Which empty orbitals to use in a restricted T2′ condition

Example 1: Co(CO)₂ (doublet), in 6-31G

Co(CO)₂, linear at the metal. Its nuclei are fixed at these points, in Å:
Co 0 0 0
C2 0 0 1.79
O3 0 0 2.94
C4 0 0 −1.79
O5 0 0 −2.94
We keep 29 electrons in 50 localized ROHF/6-31G orbitals of the doublet, and freeze 26 core electrons. Filled in Hartree–Fock: 1 = dδ(Co), 2 = dyz(Co), 3 = dxz(Co), 4 = sd(Co), 5 = σ(Co–C2), 6 = σ(Co–C4), 7 = σ(C2–O3), 8 = πx(C2–O3), 9 = πy(C2–O3), 10 = sp(O3), 11 = σ(C4–O5), 12 = πx(C4–O5), 13 = πy(C4–O5), 14 = sp(O5). Half filled: 15 = dδ′(Co). Empty: 16 = sd′(Co), 17 = σ*(C2–O3), 18 = πx*(C2–O3), 19 = πy*(C2–O3), 20 = σ*(C4–O5), 21 = πx*(C4–O5), 22 = πy*(C4–O5). Outer (empty, and beyond the valence shells): 23–34 = s, px, py, pz, px′, py′, pz′, dxy, dyz, dz², dxz, dx²−y² on Co; 35–38 = s, px, py, pz on C2; 39–42 = s, px, py, pz on O3; 43–46 = s, px, py, pz on C4; 47–50 = s, px, py, pz on O5.

H is the Hamiltonian in these orbitals, defined by its integrals rounded to doubles, and E₀ is its lowest doublet energy, in this finite basis and not the continuum. Energies are in millihartree, measured from the Hartree–Fock energy, rounded to −1606.36279 hartree. Hartree–Fock means the solution that our iterations reach, which need not be the lowest. Bounds are proved, rounding errors included, and other numbers are only computed. The bounds are rounded outwards, and the windows between them come from the printed numbers. A solve can stop short of its optimum, usually by under 0.1 millihartree, so two solves of the same program can differ slightly.

A lower bound L comes from a semidefinite program that writes H − L as a sum of squares, plus terms that vanish at this electron number and spin. The P, Q and G conditions supply the squares O†O in which O is a sum of terms a_p a_q (P), of terms a†_p a†_q (Q), or of terms a†_p a_q and a constant (G). The T2′ condition supplies (C + u)†(C + u) + (C + v)(C + v)†, whose three-body parts cancel. Here C is a sum of cubic terms a†_p a_q a_r, and u and v are sums of single annihilators. We take the state with S_z = S, and use the terms of T2′ that change S_z by ½. The dual program minimizes the energy over one- and two-electron density matrices that give the vanishing terms a zero mean and no allowed square a negative one. No real state need have these relaxed density matrices. A square's mean is a quadratic form in its coefficients, so each condition says that this form's matrix has no negative eigenvalue. To write it, we normal-order the terms with respect to Hartree–Fock, and count distinct products of spin-orbital operators as orthonormal.

An upper bound comes from a trial state, for which we try two or more choices of orbitals and starting point, suggested by a rough solve with T2′, and keep the most promising. Apart from the bound, we compute the state's second-order perturbation correction, from a random sample of its terms if there are too many to sum.

A selected-CI trial state of about 2 million determinants in localized orbitals gives E₀ ≤ −699.9, and second-order perturbation theory would lower its energy by 41.5. P, Q and G give E₀ ≥ −1024.8, so the window between the bounds is 324.9 wide.

The whole T2′ matrix has rows for 50³ = 125000 index triples pqr. To keep it small, we allow only the triples with all three indices among the 15 occupied orbitals and k of the 35 empty ones, with any u and v. Rotating the empty orbitals among themselves changes neither E₀ nor the bound from P, Q and G, but it does change this restricted bound. So we compare several ways to choose and order them. For each we list the first few by their main components, with their Fock energies and their occupations in the trial state, which has 0.638 electrons in all the empty orbitals. Then for each k we give the share of those electrons that the k orbitals hold, from their unrounded occupations, and the lowest and fifth-lowest eigenvalues of the restricted matrix at the relaxed density matrices of P, Q and G. These are in thousandths. A negative eigenvalue is a violation, and any above −0.05 is shown as 0.

Canonical orbitals diagonalize the spin-averaged Fock matrix, lowest first.
number | main components | Fock energy | occupation
1 | 0.50 πx*(C2–O3) + 0.50 πx*(C4–O5) + 0.48 outer px(Co) | 19 | 0.040
2 | 0.50 πy*(C2–O3) + 0.50 πy*(C4–O5) + 0.48 outer py(Co) | 19 | 0.040
3 | 0.88 outer pz′(Co) + 0.35 outer pz(Co) | 133 | 0.003
4 | 0.69 outer px′(Co) − 0.42 πx*(C4–O5) − 0.42 πx*(C2–O3) | 147 | 0.025
5 | 0.69 outer py′(Co) − 0.42 πy*(C4–O5) − 0.42 πy*(C2–O3) | 147 | 0.025
6 | 0.67 πy*(C2–O3) − 0.67 πy*(C4–O5) | 149 | 0.112
7 | 0.67 πx*(C2–O3) − 0.67 πx*(C4–O5) | 149 | 0.112
8 | 0.68 sd′(Co) + 0.68 outer s(Co) | 154 | 0.052
9 | 0.47 sd′(Co) − 0.42 σ*(C4–O5) − 0.42 σ*(C2–O3) | 343 | 0.028
10 | 0.62 outer px(Co) − 0.48 outer px′(Co) + 0.44 outer py(Co) | 426 | 0.009
Restricted to the first k of these:
k | triples | share of the electrons | lowest eigenvalue | fifth | E₀ ≥ | gain
5 | 8000 | 21% | −47.8 | −35.1 | −1018.1 | 6.7
11 | 17576 | 71% | −111.6 | −93.6 | −970.6 | 54.2
19 | 39304 | 81% | −122.0 | −105.0 | −927.0 | 97.8
22 | 50653 | 86% | −124.1 | −107.7 | −902.6 | 122.2
31 | 97336 | 97% | −130.4 | −114.7 | −827.4 | 197.4

Exchange orbitals diagonalize the exchange operator of the occupied orbitals that aren't frozen, largest first.
number | main components | Fock energy | occupation
1 | 0.62 πx*(C2–O3) − 0.62 πx*(C4–O5) + 0.37 outer dxz(Co) | 559 | 0.104
2 | 0.62 πy*(C2–O3) − 0.62 πy*(C4–O5) + 0.37 outer dyz(Co) | 559 | 0.104
3 | 0.63 πx*(C2–O3) + 0.63 πx*(C4–O5) | 373 | 0.065
4 | 0.63 πy*(C2–O3) + 0.63 πy*(C4–O5) | 373 | 0.065
5 | 0.65 σ*(C2–O3) + 0.65 σ*(C4–O5) | 1063 | 0.021
6 | 0.66 σ*(C4–O5) − 0.66 σ*(C2–O3) | 1057 | 0.020
7 | 0.88 sd′(Co) − 0.41 outer dz²(Co) | 815 | 0.082
8 | 0.78 outer dx²−y²(Co) − 0.62 outer dxy(Co) | 2062 | 0.005
9 | 0.62 outer s(O5) − 0.62 outer s(O3) | 1536 | 0.009
10 | 0.63 outer s(O3) + 0.63 outer s(O5) | 1555 | 0.008
Restricted to the first k of these:
k | triples | share of the electrons | lowest eigenvalue | fifth | E₀ ≥ | gain
5 | 8000 | 56% | −75.9 | −58.8 | −1005.1 | 19.7
11 | 17576 | 77% | −93.2 | −72.7 | −966.5 | 58.3
19 | 39304 | 89% | −106.7 | −89.9 | −890.4 | 134.4
22 | 50653 | 92% | −115.4 | −98.6 | −860.5 | 164.3
31 | 97336 | 99% | −133.3 | −116.3 | −797.4 | 227.4

Bare-core orbitals diagonalize the one-electron Hamiltonian in the field of just the nuclei and any frozen core, lowest first.
number | main components | Fock energy | occupation
1 | 0.82 sd′(Co) − 0.54 outer dz²(Co) | 1058 | 0.073
2 | 0.60 outer dxz(Co) + 0.53 πx*(C2–O3) − 0.53 πx*(C4–O5) | 970 | 0.085
3 | 0.60 outer dyz(Co) + 0.53 πy*(C2–O3) − 0.53 πy*(C4–O5) | 970 | 0.085
4 | 0.65 πy*(C2–O3) + 0.65 πy*(C4–O5) | 333 | 0.063
5 | 0.65 πx*(C2–O3) + 0.65 πx*(C4–O5) | 333 | 0.063
6 | 0.68 σ*(C2–O3) − 0.68 σ*(C4–O5) | 990 | 0.020
7 | 0.67 σ*(C4–O5) + 0.67 σ*(C2–O3) | 933 | 0.021
8 | 0.78 outer dx²−y²(Co) − 0.62 outer dxy(Co) | 2062 | 0.005
9 | 0.78 outer dxy(Co) + 0.62 outer dx²−y²(Co) | 2113 | 0.011
10 | 0.70 outer dyz(Co) − 0.38 πy*(C2–O3) + 0.38 πy*(C4–O5) | 1335 | 0.028
Restricted to the first k of these:
k | triples | share of the electrons | lowest eigenvalue | fifth | E₀ ≥ | gain
5 | 8000 | 58% | −76.8 | −59.8 | −999.0 | 25.8
11 | 17576 | 76% | −93.1 | −75.1 | −954.7 | 70.1
19 | 39304 | 86% | −112.1 | −95.0 | −892.6 | 132.2
22 | 50653 | 88% | −114.0 | −97.2 | −869.9 | 154.9
31 | 97336 | 99% | −133.2 | −116.2 | −797.2 | 227.6

MP2 natural orbitals diagonalize the density matrix of MP2's double excitations, most occupied first.
number | main components | Fock energy | occupation
1 | 0.65 πx*(C2–O3) − 0.65 πx*(C4–O5) + 0.25 outer dxz(Co) | 284 | 0.113
2 | 0.65 πy*(C2–O3) − 0.65 πy*(C4–O5) + 0.25 outer dyz(Co) | 284 | 0.113
3 | 0.96 sd′(Co) | 355 | 0.093
4 | 0.66 πx*(C2–O3) + 0.66 πx*(C4–O5) | 214 | 0.069
5 | 0.66 πy*(C2–O3) + 0.66 πy*(C4–O5) | 214 | 0.069
6 | 0.64 σ*(C2–O3) + 0.64 σ*(C4–O5) | 969 | 0.020
7 | 0.64 σ*(C4–O5) − 0.64 σ*(C2–O3) | 1005 | 0.020
8 | 0.78 outer dx²−y²(Co) − 0.62 outer dxy(Co) | 2062 | 0.005
9 | 0.62 outer dyz(Co) − 0.45 outer py(O3) + 0.45 outer py(O5) | 1448 | 0.012
10 | 0.62 outer dxz(Co) + 0.45 outer px(O5) − 0.45 outer px(O3) | 1448 | 0.012
Restricted to the first k of these:
k | triples | share of the electrons | lowest eigenvalue | fifth | E₀ ≥ | gain
5 | 8000 | 72% | −100.4 | −81.0 | −991.6 | 33.2
11 | 17576 | 84% | −108.6 | −90.6 | −959.6 | 65.2
19 | 39304 | 95% | −129.0 | −111.2 | −889.0 | 135.8
22 | 50653 | 97% | −131.7 | −114.8 | −856.4 | 168.4
31 | 97336 | 100% | −135.9 | −119.1 | −794.7 | 230.1

Relaxed natural orbitals diagonalize the relaxed density matrix of P, Q and G, most occupied first.
number | main components | Fock energy | occupation
1 | 0.55 πy*(C2–O3) + 0.55 πy*(C4–O5) − 0.36 πx*(C4–O5) | 54 | 0.061
2 | 0.55 πx*(C2–O3) + 0.55 πx*(C4–O5) + 0.36 πy*(C4–O5) | 54 | 0.061
3 | 0.67 πy*(C2–O3) − 0.67 πy*(C4–O5) | 192 | 0.115
4 | 0.67 πx*(C2–O3) − 0.67 πx*(C4–O5) | 192 | 0.115
5 | 0.98 sd′(Co) | 375 | 0.094
6 | 0.60 outer px(Co) − 0.56 outer py(Co) | 368 | 0.016
7 | 0.60 outer py(Co) + 0.56 outer px(Co) | 368 | 0.016
8 | 0.63 σ*(C2–O3) + 0.63 σ*(C4–O5) + 0.38 outer s(Co) | 586 | 0.017
9 | 0.69 σ*(C4–O5) − 0.69 σ*(C2–O3) | 801 | 0.019
10 | 0.51 outer pz(Co) + 0.44 outer s(C2) − 0.44 outer s(C4) | 707 | 0.010
Restricted to the first k of these:
k | triples | share of the electrons | lowest eigenvalue | fifth | E₀ ≥ | gain
5 | 8000 | 70% | −108.7 | −90.1 | −988.4 | 36.4
11 | 17576 | 84% | −121.5 | −104.4 | −945.3 | 79.5
19 | 39304 | 94% | −129.7 | −112.9 | −884.8 | 140.0
22 | 50653 | 97% | −132.5 | −115.8 | −862.3 | 162.5
31 | 97336 | 100% | −136.1 | −119.3 | −797.4 | 227.4

All triples give E₀ ≥ −787.4, a window of 87.5, which is a gain of 237.4. As shares of that gain:
k | share of the triples | best orbitals | worst
5 | 6.4% | relaxed natural, 15% | canonical, 2.8%
11 | 14% | relaxed natural, 33% | canonical, 23%
19 | 31% | relaxed natural, 59% | canonical, 41%
22 | 41% | MP2 natural, 71% | canonical, 51%
31 | 78% | MP2 natural, 97% | canonical, 83%

Example 2: the aminoxyl radical with its N–H4 bond stretched to 1.40 Å, in 6-31+G

The definitions and methods carry over from above, with every symbol now referring to this example.

The aminoxyl radical (H₂NO, SMILES N[O]), with its N–H4 bond stretched from 1.02 to 1.40 Å. Its nuclei are fixed at these points, in Å:
N 0.048 −0.034 −0.531
O −0.01 0 0.744
H3 −0.12 −0.922 −0.999
H4 −0.138 1.159 −1.238
We keep 13 electrons in 28 localized ROHF/6-31+G orbitals of the doublet, and freeze 4 core electrons. Filled in Hartree–Fock: 1 = σ(N–O), 2 = π(N–O), 3 = σ(N–H3), 4 = σ(N–H4), 5 = s(O), 6 = py(O). Half filled: 7 = π*(N–O). Empty: 8 = σ*(N–O), 9 = σ*(N–H3), 10 = σ*(N–H4). Outer (empty, and beyond the valence shells): 11–18 = s, s′, px, py, pz, px′, py′, pz′ on N; 19–26 = s, s′, px, py, pz, px′, py′, pz′ on O; 27 = s on H3; 28 = s on H4.

Energies are in millihartree, measured from the Hartree–Fock energy, rounded to −130.26990 hartree.

A selected-CI trial state of about 500,000 determinants in localized orbitals gives E₀ ≤ −265.5, and second-order perturbation theory would lower its energy by 4.2. P, Q and G give E₀ ≥ −336.6, so the window between the bounds is 71.1 wide.

The whole T2′ matrix has rows for 28³ = 21952 index triples pqr. To keep it small, we allow only the triples with all three indices among the 7 occupied orbitals and k of the 21 empty ones, with any u and v. Rotating the empty orbitals among themselves changes neither E₀ nor the bound from P, Q and G, but it does change this restricted bound. So we compare several ways to choose and order them. For each we list the first few by their main components, with their Fock energies and their occupations in the trial state, which has 0.237 electrons in all the empty orbitals.

Canonical orbitals diagonalize the spin-averaged Fock matrix, lowest first.
number | main components | Fock energy | occupation
1 | 0.72 σ*(N–H4) − 0.41 outer s′(N) + 0.34 σ*(N–H3) | 89 | 0.046
2 | 0.57 outer pz′(N) + 0.43 outer pz(N) + 0.39 outer s′(N) | 132 | 0.004
3 | 0.64 outer py′(N) − 0.35 σ*(N–H4) + 0.32 outer pz′(N) | 138 | 0.012
4 | 0.77 outer px′(N) + 0.57 outer px(N) | 179 | 0.007
5 | 0.40 σ*(N–H4) + 0.38 outer s(N) + 0.38 outer py′(N) | 220 | 0.020
6 | 0.74 outer pz(O) + 0.43 outer pz′(O) | 287 | 0.007
7 | 0.80 outer py(O) + 0.43 outer py′(O) | 307 | 0.009
8 | 0.86 outer px(O) + 0.43 outer px′(O) | 311 | 0.006
Restricted to the first k of these:
k | triples | share of the electrons | lowest eigenvalue | fifth | E₀ ≥ | gain
3 | 1000 | 26% | −7.7 | −4.7 | −335.6 | 1.0
8 | 3375 | 47% | −14.2 | −9.6 | −332.3 | 4.3
12 | 6859 | 73% | −26.4 | −20.1 | −317.2 | 19.4
15 | 10648 | 85% | −32.8 | −24.7 | −303.9 | 32.7
18 | 15625 | 94% | −35.9 | −28.4 | −292.4 | 44.2

Localized orbitals are those listed above, valence before outer, and then by falling occupation in the trial state.
number | main components | Fock energy | occupation
1 | σ*(N–H4) | 241 | 0.087
2 | σ*(N–O) | 597 | 0.041
3 | σ*(N–H3) | 547 | 0.024
4 | outer px(N) | 758 | 0.016
5 | outer py(O) | 573 | 0.015
6 | outer px(O) | 570 | 0.013
7 | outer s(O) | 796 | 0.009
8 | outer py(N) | 873 | 0.005
Restricted to the first k of these:
k | triples | share of the electrons | lowest eigenvalue | fifth | E₀ ≥ | gain
3 | 1000 | 64% | −23.3 | −18.2 | −323.1 | 13.5
8 | 3375 | 89% | −30.4 | −24.8 | −307.5 | 29.1
12 | 6859 | 95% | −34.9 | −27.5 | −293.8 | 42.8
15 | 10648 | 97% | −36.4 | −29.1 | −285.5 | 51.1
18 | 15625 | 99% | −37.7 | −30.0 | −279.1 | 57.5

Bare-core orbitals diagonalize the one-electron Hamiltonian in the field of just the nuclei and any frozen core, lowest first.
number | main components | Fock energy | occupation
1 | 0.96 σ*(N–O) | 764 | 0.041
2 | 0.73 σ*(N–H4) − 0.51 σ*(N–H3) − 0.32 outer py(N) | 700 | 0.056
3 | 0.68 σ*(N–H3) + 0.40 σ*(N–H4) + 0.37 outer px(N) | 809 | 0.032
4 | 0.72 outer py(O) − 0.51 outer py′(O) + 0.40 outer py(N) | 1187 | 0.018
5 | 0.65 outer px(O) + 0.46 outer px(N) − 0.42 outer px′(O) | 1104 | 0.021
6 | 0.61 outer s(O) + 0.53 outer pz(N) + 0.38 outer s(N) | 1264 | 0.008
7 | 0.69 outer px(N) + 0.46 outer px′(O) − 0.37 outer px(O) | 1094 | 0.012
8 | 0.55 outer pz(O) + 0.52 outer s(O) − 0.35 outer pz′(O) | 1265 | 0.010
Restricted to the first k of these:
k | triples | share of the electrons | lowest eigenvalue | fifth | E₀ ≥ | gain
3 | 1000 | 55% | −17.1 | −12.8 | −326.9 | 9.7
8 | 3375 | 83% | −26.7 | −21.7 | −296.8 | 39.8
12 | 6859 | 95% | −35.2 | −27.2 | −281.7 | 54.9
15 | 10648 | 97% | −36.8 | −29.1 | −277.4 | 59.2
18 | 15625 | 100% | −38.7 | −30.9 | −273.2 | 63.4

MP2 natural orbitals diagonalize the density matrix of MP2's double excitations, most occupied first.
number | main components | Fock energy | occupation
1 | 0.90 σ*(N–H4) + 0.33 σ*(N–O) | 354 | 0.085
2 | 0.90 σ*(N–O) − 0.32 σ*(N–H4) | 663 | 0.044
3 | 0.82 σ*(N–H3) + 0.37 outer px(N) − 0.31 outer py(O) | 705 | 0.025
4 | 0.86 outer px(N) + 0.31 outer px(O) − 0.27 σ*(N–H3) | 812 | 0.020
5 | 0.72 outer py(O) + 0.41 outer py(N) + 0.39 σ*(N–H3) | 990 | 0.017
6 | 0.70 outer s(O) + 0.42 outer pz(O) | 1126 | 0.012
7 | 0.77 outer px(O) − 0.50 outer px′(O) | 1128 | 0.012
8 | 0.55 outer pz(N) + 0.49 outer s(N) − 0.43 outer pz(O) | 1181 | 0.005
Restricted to the first k of these:
k | triples | share of the electrons | lowest eigenvalue | fifth | E₀ ≥ | gain
3 | 1000 | 65% | −20.6 | −15.5 | −324.9 | 11.7
8 | 3375 | 93% | −31.6 | −25.8 | −295.0 | 41.6
12 | 6859 | 98% | −37.1 | −29.0 | −280.1 | 56.5
15 | 10648 | 99% | −38.2 | −30.1 | −275.8 | 60.8
18 | 15625 | 100% | −38.8 | −30.8 | −273.2 | 63.4

Excess orbitals diagonalize the relaxed density matrix of P, Q and G minus the trial state's, largest first.
number | main components | Fock energy | occupation
1 | 0.94 σ*(N–H4) + 0.25 σ*(N–H3) | 154 | 0.083
2 | 0.88 σ*(N–H3) + 0.35 σ*(N–O) − 0.26 σ*(N–H4) | 500 | 0.032
3 | 0.86 σ*(N–O) − 0.35 σ*(N–H3) | 519 | 0.030
4 | 0.70 outer s(O) + 0.45 outer s(N) − 0.30 σ*(N–O) | 696 | 0.016
5 | 0.81 outer px(N) + 0.49 outer px(O) | 579 | 0.018
6 | 0.85 outer py(O) + 0.43 outer py(N) | 768 | 0.016
7 | 0.66 outer pz(O) − 0.53 outer pz(N) + 0.29 outer s′(N) | 910 | 0.005
8 | 0.76 outer px(O) − 0.37 outer px′(O) − 0.34 outer px(N) | 951 | 0.011
Restricted to the first k of these:
k | triples | share of the electrons | lowest eigenvalue | fifth | E₀ ≥ | gain
3 | 1000 | 61% | −21.1 | −16.4 | −325.5 | 11.1
8 | 3375 | 90% | −31.6 | −25.5 | −303.5 | 33.1
12 | 6859 | 96% | −37.1 | −29.5 | −288.3 | 48.3
15 | 10648 | 99% | −38.2 | −30.5 | −279.9 | 56.7
18 | 15625 | 100% | −38.6 | −30.9 | −274.1 | 62.5

All triples give E₀ ≥ −272.0, a window of 6.5, which is a gain of 64.6. As shares of that gain:
k | share of the triples | best orbitals | worst
3 | 4.6% | localized, 21% | canonical, 1.5%
8 | 15% | MP2 natural, 64% | canonical, 6.7%
12 | 31% | MP2 natural, 87% | canonical, 30%
15 | 49% | MP2 natural, 94% | canonical, 51%
18 | 71% | bare-core and MP2 natural, 98% | canonical, 68%